Relaxation rate of a birth–death process with stimulated and spontaneous emission

A count n = 0, 1, 2, … rises by one at rate b(n) = 2(n + 1) (stimulated and spontaneous emission) and falls by one at rate d(n) = 0.25n(n + 6) + 3 min(n, 6) (recombination with an excess partner + service). Bound the generator's gap Δ, with no cut-off on n.

Bounds are rounded outwards (lower ones down, upper ones up), and the constant B in Hardy's inequality is rounded up. Percentages come from the printed bounds.

For any observable f, the differences f(n+1) − f(n) decay under a tridiagonal matrix whose row n is −d(n), a(n) = b(n) + d(n+1), −b(n+1). Constants drop out, so its lowest level is Δ. A positive trial vector with successive ratios v(n) gives Chen's Barta-type bound Δ ≥ inf κ(n), κ = a(n) − d(n)/v(n−1) − b(n+1)v(n).
With v = 1, κ = 0.5n − 0.25 for n ≥ 6, and runs 2.75, 3.25, 3.75, 4.25, 4.75, 5.25, …. Its least value is at n = 0, so Δ ≥ 11/4.

From π(n+1)/π(n) = b(n)/d(n+1), the equilibrium π runs 0.59, 0.25, 0.10, 0.038, 0.014, 0.0048, …, with median 0. Hardy's inequality gives Δ ≥ 1/(4B), where B is the largest product of a tail's probability and the resistance Σ1/(πb) between it and the median. From the unrounded π, the largest is 0.408 × 0.845 for n ≥ 1. So Δ ≥ 1/(4 × 0.345) ≥ 0.724.

To force κ ≥ x, take p(n) = b(n+1)v(n) from the pivots p(n) = a(n) − x − b(n)d(n)/p(n−1):
n | b | d | a | p at x = 3.26, rounded down | at 3.27, up
0 | 2 | 0 | 6.75 | 3.49 | 3.48
1 | 4 | 4.75 | 14 | 5.295 | 5.271
2 | 6 | 10 | 21.75 | 7.158 | 7.097
3 | 8 | 15.75 | 30 | 9.137 | 8.977
4 | 10 | 22 | 38.75 | 11.41 | 10.98
5 | 12 | 28.75 | 48 | 14.5 | 13.31
6 | 14 | 36 | 54.75 | 16.73 | 13.62
7 | 16 | 40.75 | 62 | 19.76 | 10.86
8 | 18 | 46 | 69.75 | – | −9.763
As p(7) ≥ b(8), continue with v = 1. Then κ(8 + j) − 3.26 ≥ 0.5j + 0.49 ≥ 0, so Δ ≥ 3.26. The pivot −9.763 shows that a finite block has a level at or below 3.27, so Δ ≤ 3.27.

The same two tests, with x optimized:
pivots kept | tail v | Δ ≥ | Δ ≤ | width over the best upper bound | seconds
2 | 51/50 | 2.91 | 4.71 | 55% | 0.02
4 | 21/20 | 3.169 | 3.57 | 12% | 0.02
6 | 21/20 | 3.2587 | 3.325 | 2.0% | 0.02
9 | 1 | 3.26304 | 3.2684 | 0.16% | 0.02
11 | 1 | 3.26331 | 3.26415 | 0.026% | 0.02
13 | 1 | 3.26336 | 3.26349 | 0.0040% | 0.02
15 | 1 | 3.26337 | 3.26340 | <0.001% | 0.02

So 3.26337 ≤ Δ ≤ 3.26340, a width of under 0.001% of the upper bound. Hardy reaches 22% of that bound, and v = 1 reaches 84%. The test function n has ⟨b⟩/Var n ≈ 3.316/1.004, about 1.01 times that bound (uncertified).